A Lovász matrix for a compass model on a square with a triangular roof

Each site has a spin ½ with Pauli matrices X, Y, Z, and a string is a product of these. Enclose the lowest eigenvalue E₀ of
  (a) H = Y₁Y₂ + Z₁Z₄ + X₁X₅ + X₂X₃ + Z₂Z₅ + Y₃Y₄
  (b) H = −4Y₁Y₂ − 2X₁X₄ − 4Z₁Z₅ − 2Z₂Z₃ − 4X₂X₅ − Y₃Y₄

Bounds are rounded outwards (lower ones down, upper ones up). Percentages come from the rounded numbers as printed.

(a) These terms anticommute:
  Y₁Y₂ with Z₁Z₄, X₁X₅, X₂X₃, Z₂Z₅
  Z₁Z₄ with X₁X₅, Y₃Y₄
  X₁X₅ with Z₂Z₅
  X₂X₃ with Z₂Z₅, Y₃Y₄
On any set of mutually anticommuting strings P, Σ⟨P⟩² ≤ 1, because the operator Σ⟨P⟩P has the mean Σ⟨P⟩² and squares to that same number. These inequalities can be added with weights. The weighted sets
  2 × {X₂X₃, Y₃Y₄}
  2 × {Z₁Z₄, Y₃Y₄}
  3 × {Y₁Y₂, Z₁Z₄, X₁X₅}
  3 × {Y₁Y₂, X₂X₃, Z₂Z₅}
  2 × {Y₁Y₂, X₁X₅, Z₂Z₅}
add up to 8⟨Y₁Y₂⟩² + 5⟨Z₁Z₄⟩² + 5⟨X₁X₅⟩² + 5⟨X₂X₃⟩² + 5⟨Z₂Z₅⟩² + 4⟨Y₃Y₄⟩² ≤ 12. By Cauchy–Schwarz, with each squared coupling divided by its coefficient in that sum,
  ⟨H⟩² ≤ 12·(1/8 + 1/5 + 1/5 + 1/5 + 1/5 + 1/4) = 141/10,
so E₀ ≥ −3.7550.

The strings X₁X₅, Z₂Z₅, X₂X₃, Y₃Y₄, Z₁Z₄ form an odd cycle in which only neighbours anticommute, so such sets need not be optimal. Write H = Σ hₖPₖ, in the order of H's terms. For a real symmetric N ⪰ 0, the operator Σ NₖₗPₖPₗ is a sum of squares, and the entries of anticommuting pairs drop out of it. With Nₖₗ = −5hₖhₗ for commuting pairs, take N =
  [3, −2, 3, −1, 3, −5]
  [−2, 7, 2, −5, −5, 3]
  [3, 2, 6, −5, 1, −5]
  [−1, −5, −5, 6, 2, 2]
  [3, −5, 1, 2, 6, −5]
  [−5, 3, −5, 2, −5, 9]
It is positive semidefinite, since
  xᵀNx = (1/3)(3x₁ − 2x₂ + 3x₃ − x₄ + 3x₅ − 5x₆)² + (1/6)(−x₂ + x₄ + 2x₆)² + (1/3)(4x₂ + 3x₃ − 4x₄ − 2x₅)² + (1/6)(x₂ − x₄ − 2x₅)² + x₅².
All cross terms cancel in 5H² + Σ NₖₗPₖPₗ = 5·6 + 37. So H² ≤ 67/5 and E₀ ≥ −3.6607.

For an upper bound, take these blocks side by side (unnormalized, with Z = 1 on ↑):
  3|↑↑↑⟩ − |↑↑↓⟩ + 7|↑↓↑⟩ − |↓↑↑⟩ − 2|↓↑↓⟩ + |↓↓↑⟩ − 2|↓↓↓⟩ on sites 1, 2 and 5, with ⟨Z₁⟩ = 49/69, ⟨X₂⟩ = 16/23, ⟨X₁X₅⟩ = −38/69, ⟨Y₁Y₂⟩ = −8/23, ⟨Z₂Z₅⟩ = −41/69
  |↑↑⟩ − 3|↑↓⟩ + |↓↑⟩ + 3|↓↓⟩ on sites 3 and 4, with ⟨X₃⟩ = ⟨Z₄⟩ = −4/5, ⟨Y₃Y₄⟩ = −3/5
A term's mean is the product of its parts' means in the blocks. This gives ⟨H⟩ = −8/23 + (49/69)·(−4/5) − 38/69 + (16/23)·(−4/5) − 41/69 − 3/5 = −74/23 ≤ −3.2173.

Hence −3.6607 ≤ E₀ ≤ −3.2173, a gap of 14% of the trial energy's depth below the spectrum's mean (at 0). Numerically (uncertified) E₀ ≈ −3.4142, so the lower bound has 56% of the slack.

(b) These terms anticommute:
  Y₁Y₂ with X₁X₄, Z₁Z₅, Z₂Z₃, X₂X₅
  X₁X₄ with Z₁Z₅, Y₃Y₄
  Z₁Z₅ with X₂X₅
  Z₂Z₃ with X₂X₅, Y₃Y₄
The weighted sets
  1 × {Z₂Z₃, Y₃Y₄}
  1 × {X₁X₄, Y₃Y₄}
  4 × {Y₁Y₂, Z₂Z₃, X₂X₅}
  4 × {Y₁Y₂, X₁X₄, Z₁Z₅}
  6 × {Y₁Y₂, Z₁Z₅, X₂X₅}
add up to 14⟨Y₁Y₂⟩² + 5⟨X₁X₄⟩² + 10⟨Z₁Z₅⟩² + 5⟨Z₂Z₃⟩² + 10⟨X₂X₅⟩² + 2⟨Y₃Y₄⟩² ≤ 16. By Cauchy–Schwarz,
  ⟨H⟩² ≤ 16·(16/14 + 4/5 + 16/10 + 4/5 + 16/10 + 1/2) = 3608/35,
so E₀ ≥ −10.1532.

The strings X₂X₅, Z₂Z₃, Y₃Y₄, X₁X₄, Z₁Z₅ form an odd cycle in which only neighbours anticommute, so such sets need not be optimal. With Nₖₗ = −2hₖhₗ for commuting pairs, take N =
  [6, −5, 6, −5, 6, −8]
  [−5, 17, 6, −8, −16, 7]
  [6, 6, 16, −16, −4, −8]
  [−5, −8, −16, 17, 6, 7]
  [6, −16, −4, 6, 16, −8]
  [−8, 7, −8, 7, −8, 11]
It is positive semidefinite, since
  xᵀNx = (1/6)(6x₁ − 5x₂ + 6x₃ − 5x₄ + 6x₅ − 8x₆)² + (1/3)(x₂ + x₄ + x₆)² + (1/10)(11x₂ + 10x₃ − 11x₄ − 10x₅)² + (2/5)(x₂ − x₄)².
All cross terms cancel in 2H² + Σ NₖₗPₖPₗ = 2·57 + 83. So H² ≤ 197/2 and E₀ ≥ −√394/2 ≥ −9.9248.

For an upper bound, take these blocks side by side:
  2|↑↑↑⟩ − |↑↑↓⟩ + |↑↓↑⟩ + 2|↑↓↓⟩ + 2|↓↑↑⟩ + |↓↑↓⟩ + 5|↓↓↓⟩ on sites 1, 2 and 5, with ⟨X₁⟩ = ⟨X₂X₅⟩ = 13/20, ⟨Z₂⟩ = −1/2, ⟨Y₁Y₂⟩ = 9/20, ⟨Z₁Z₅⟩ = 11/20
  |↑↑⟩ − |↑↓⟩ − 5|↓↑⟩ − 5|↓↓⟩ on sites 3 and 4, with ⟨Z₃⟩ = −12/13, ⟨X₄⟩ = 12/13, ⟨Y₃Y₄⟩ = 5/13
This gives ⟨H⟩ = −4·(9/20) − 2·(13/20)·(12/13) − 4·(11/20) − 2·(−1/2)·(−12/13) − 4·(13/20) − 5/13 = −592/65 ≤ −9.1076.

Hence −9.9248 ≤ E₀ ≤ −9.1076, a gap of 9.0% of the trial energy's depth below the spectrum's mean (at 0). Numerically E₀ ≈ −9.3238, so the lower bound has 74% of the slack.